Ground-space overlaps and the gap of a 5-state chain with a matrix-product ground state

On an infinite chain with the states |0⟩, |1⟩, |2⟩, |3⟩, |4⟩, Ω has amplitudes ⋯A(s₁)A(s₂)⋯, where
A(0) = [[0,0,2], [−2,0,0], [0,2,0]]
A(1) = [[1,0,0], [0,−1,0], [0,0,−1]]
A(2) = [[0,0,2], [−1,0,0], [0,−2,0]]
A(3) = [[0,1,0], [0,0,−1], [1,0,0]]
A(4) = [[0,1,0], [0,0,2], [−1,0,0]]
In H = Σhᵢ, each h projects 2 adjacent sites on the kernel of their density matrix in Ω. Bound the bulk gap Δ.

All bounds are rounded outwards (lower ones down, upper ones up). Percentages come from the printed bounds.

The entries of A(s₁)A(s₂) give the 2-site states that occur in Ω:
(1,1): 2|03⟩ − 2|04⟩ + |11⟩ + 2|23⟩ − 2|24⟩ − 2|30⟩ − |32⟩ − 2|40⟩ − |42⟩
(1,2): 4|00⟩ − 4|02⟩ + |13⟩ + |14⟩ + 4|20⟩ − 4|22⟩ − |31⟩ − |41⟩
(1,3): −2|01⟩ + 2|10⟩ + 2|12⟩ − 2|21⟩ − |33⟩ + 2|34⟩ − |43⟩ + 2|44⟩
(2,1): −2|01⟩ + 2|10⟩ + |12⟩ − |21⟩ − |33⟩ + |34⟩ + 2|43⟩ − 2|44⟩
(2,2): −2|03⟩ − 2|04⟩ + |11⟩ − |23⟩ − |24⟩ − 2|30⟩ + 2|32⟩ + 4|40⟩ − 4|42⟩
(2,3): −4|00⟩ − 4|02⟩ + |13⟩ − 2|14⟩ − 2|20⟩ − 2|22⟩ + |31⟩ − 2|41⟩
(3,1): −4|00⟩ − 2|02⟩ − |13⟩ + |14⟩ + 4|20⟩ + 2|22⟩ + |31⟩ − |41⟩
(3,2): −2|01⟩ − 2|10⟩ + 2|12⟩ + 2|21⟩ + |33⟩ + |34⟩ − |43⟩ − |44⟩
(3,3): −2|03⟩ + 4|04⟩ + |11⟩ + 2|23⟩ − 4|24⟩ + 2|30⟩ + 2|32⟩ − 2|40⟩ − 2|42⟩
They span 9 of 25 dimensions. Products of length 2 span all 3×3 matrices and 3 sites have exactly 9 zero-energy states. So on any longer stretch those differ only by their end indices, and Ω is the infinite chain's only one.

Lower bounds. Let εₘ be the least nonzero level of m consecutive terms with open ends. Terms more than 1 apart commute, so their products are ≥ 0, and ‖h‖ ≤ 1. Squaring the block and adding its translates, as Knabe did, then gives Δ ≥ (mεₘ − 1)/(m − 1), which no length below makes positive. A semidefinite program also finds a γ for which H² − γH splits into positive m-term pieces and positive distant products, so Δ ≥ γ.
m | largest matrix | εₘ ≥ | unknowns in the program | γ | seconds
2 | 42 | 0.0541 | 51 | fails (≈ −0.57) | 0.07
3 | 209 | 0.0649 | 2301 | 0.0430 | 8

The transfer map E(X) = ΣA(s)XA(s)ᵀ is [[1,2,8], [5,1,5], [2,8,1]] on X₁₁,X₂₂,X₃₃ and [[−1,1,−6], [−2,1,−3], [0,0,−1]] on X₁₂,X₂₃,X₃₁ (likewise transposed). From (x + 1)²(x − 11)(x² + 8x + 25)(x² + 1)² = 0 its top eigenvalue is λ = 11, with left eigenvector L = diag(10, 14, 15) and right R = diag(1, 1, 1). The next in modulus is 5.00e^(±0.80πi), so the correlation length is 1.27.

Inner products of n-site ground states are entries of Eⁿ, here block by block:
E²: [[27,68,26], [20,51,50], [44,20,57]]; [[−1,0,9], [0,−1,12], [0,0,1]]
E³: [[419,330,582], [375,491,465], [258,564,509]]; [[1,−1,−3], [2,−1,−9], [0,0,−1]]
They fix δ = ‖G_XY G_YZ − G_XYZ‖, where G projects on the zero-energy states of adjacent stretches X, Y, Z. Following Fannes, Nachtergaele and Werner, cover the chain by blocks XY of m terms, s = |X| = |Z| sites apart. Each is at least εₘ(1 − G), and those projectors add up to an operator with gap at least 1 − 2δ. Averaging over the s placements gives Δ ≥ (s/m)εₘ(1 − 2δ):
2+1+2 sites: δ ≤ 0.855, no bound
2+2+2 sites: δ ≤ 0.396, Δ ≥ (2/3)·0.0649·0.208 ≥ 0.00899
Nachtergaele's martingale method instead sorts an excitation by the leftmost site Z at which it leaves the ground space. If YZ has n sites and m terms, X is infinite and δ√n < 1, then Δ ≥ εₘ(1 − δ√n)²/m:
∞+2+1 sites: δ ≤ 0.367, δ√3 ≤ 0.636, Δ ≥ 0.0541·0.364²/2 ≥ 0.00358
∞+3+1 sites: δ ≤ 0.184, δ√4 ≤ 0.368, Δ ≥ 0.0649·0.632²/3 ≥ 0.00864

One site has density matrix [[156,0,8,0,0], [0,39,0,0,0], [8,0,114,0,0], [0,0,0,39,−33], [0,0,0,−33,81]]/429. A single mode Σₓe^(ikx)(Oₓ − ⟨O⟩)Ω is orthogonal to Ω, so Δ is at most its energy f/S, where f and S are the Fourier sums over all x of ⟨O₀†HOₓ⟩ and of the connected Cₓ = ⟨O₀†Oₓ⟩. Cₓ and S come from unrounded values. The 9 best distinct bounds from the |s⟩⟨t|, with k the best multiple of π/2 or π/3 for each O:
O | ⟨O⟩ | C₀, C₁, C₂ | f | k | S | Δ ≤
|0⟩⟨1| | 0 | 1/11, −12/1573, 0.00262 | 0.0617 + 0.0129 cos k | π | 439/3965 | 0.441
|0⟩⟨2| | 8/429 | 0.265, −0.0359, −0.000194 | 0.174 + 0.0223 cos k | π | 0.305 | 0.498
|0⟩⟨3| | 0 | 1/11, −4/429, −0.00956 | 0.0617 + 0.00643 cos k | 2π/3 | 0.114 | 0.514
|0⟩⟨4| | 0 | 27/143, −64/1573, 0.00563 | 0.1416 − 0.004278 cos k | π | 0.2818 | 0.518
|2⟩⟨0| | 8/429 | 0.363, −0.0359, −0.000194 | 0.321 + 0.0161 cos k | 2π/3 | 0.416 | 0.753
|2⟩⟨1| | 0 | 1/11, 2/1573, 50/4719 | 0.08132 + 0.01620 cos k | π | 0.1134 | 0.575
|2⟩⟨3| | 0 | 1/11, 4/1573, −14/3993 | 0.0820 + 0.0159 cos k | 2π/3 | 0.0918 | 0.807
|2⟩⟨4| | 0 | 27/143, 196/4719, 0.00374 | 0.208 + 0.00564 cos k | 0 | 0.276 | 0.775
|4⟩⟨2| | 0 | 38/143, 196/4719, 0.00374 | 0.270 − 0.0254 cos k | 0 | 0.353 | 0.693
Optimizing a plane wave of one tensor that replaces the A's on 1, 2, 3 sites (36, 180, 900 parameters, 8 s) gives Δ ≤ 0.107, 0.0863, 0.0844 at k = π.

So 0.0430 ≤ Δ ≤ 0.0844, a width of 49% of the upper bound. Overlapping blocks reach 11% of the upper bound, and the martingale method 10%.